The mixture A₂₀B₂ in a one-dimensional trap, with contact forces

20 bosons A of mass 1 and two bosons B of mass 4 move in ℝ, each with p²/2m + ½mx² (ħ = ω = 1). A pair at distance r has V = 0.2δ(r) for AA, V = −0.3δ(r) for AB and V = −0.1δ(r) for BB. E is the ground-state energy.

Bounds, including those on the pairs' levels, are rounded outwards (lower ones down, upper ones up). The gap and percentages come from the printed numbers.

The total mass is 20 + 8 = 28. Post's identity makes H − 1/2 a sum of pair terms ½wp² + ½kr² + V, with k = mm′/28 and w = (m + m′)²/(28mm′). For gδ(r) the lowest level is η√(wk), where 2Γ(¾ − η/2)/Γ(¼ − η/2) = −γ and γ = g/(w³k)^¼.
pair | number | k | w | √(wk) | γ | η | level ≥
AA | 190 | 1/28 | 1/7 | 0.07143 | 1.980 | 1.0811 | 0.0772
AB | 40 | 1/7 | 25/112 | 0.1786 | −1.5026 | −1.0369 | −0.1852
BB | 1 | 4/7 | 1/7 | 0.2857 | −0.4950 | 0.1597 | 0.0456
So E ≥ 0.5 + 190 × 0.0772 − 40 × 0.1852 + 0.0456 = 7.8056.

The internal kinetic energy of A₂₀ and B₂ can be reshared, since any normalized mix of pᵢ − P/N, pⱼ − P′/N′ and two species' relative momentum is conjugate to r, with P and P′ their total momenta. A share s from N bosons of total mass M gives like pairs w = 4s/M, and n unlike pairs √w = Σ√(s(N − 1)²/Mn) + √((M + M′)²/28MM′n). A gives 0.44 (was 5/7) to AA and 0.56 (was 2/7) to AB; B gives 0.83 (was 5/7) to AB and 0.17 (was 2/7) to BB (20 ms to optimize).
pair | w, rounded down | √(wk) | γ | η | level ≥
AA | 0.44 × 1/5 ≥ 0.088000 | 0.05606 | 2.8475 | 1.1762 | 0.0659
AB | [√(0.56 × 361/800) + √(0.83 × 1/320) + √(7/1600)]² ≥ 0.38410 | 0.2342 | −1.00014 | −0.3426 | −0.0803
BB | 0.17 × 1/2 ≥ 0.085000 | 0.2204 | −0.7306 | −0.0525 | −0.0116
Now E ≥ 0.5 + 190 × 0.0659 − 40 × 0.0803 − 0.0116 = 9.7974.

From above take exp(−½Σar²), with a = 0.013 for AA, 0.21 for AB and 0.8 for BB. A pair has ⟨r²⟩ = (1/2)R and ⟨δ⟩ = 1/√(πR), where R is its resistance in a network of conductances a. Modes within A have stiffness 20 × 0.013 + 2 × 0.21 = 0.68 and within B have stiffness 20 × 0.21 + 2 × 0.8 = 5.8. Energies are rounded up.
pair | R | (1/4)a(1/m + 1/m′) | (1/4)kR | ⟨V⟩ | all such pairs
AA | 2/0.68 ≈ 2.941 | 0.0065 | 0.0263 | 0.0658 | 18.7340
AB | (19/20)/0.68 + (1/2)/5.8 + 1/8.400 ≈ 1.602 | 0.0657 | 0.0573 | −0.1337 | −0.4280
BB | 2/5.8 ≈ 0.3448 | 0.1000 | 0.0493 | −0.0960 | 0.0533
With the centre of mass, E ≤ 18.8593.

So 9.7974 ≤ E ≤ 18.8593. The gap 9.0619 is 51% of the trial state's Σ|⟨V⟩| = 17.9, and resharing closed 18% of Post's. Gaussians of the unrounded widths overshoot the reshared levels by totals of 6.3992 for AA, 2.5532 for AB and 0.0265 for BB, leaving 0.0830 for the trial state's extra kinetic energy and rounding. Whether E is above the free 11 stays open.

Changing only AB gives:
V for AB | A's share to AB | Post | reshared | upper
0.3δ(r) | 0.25 | 22.385 | 22.388 | 28.523
−0.15δ(r) | 0.39 | 14.689 | 14.852 | 21.436
−0.6δ(r) | 0.77 | −16.851 | −3.281 | 13.212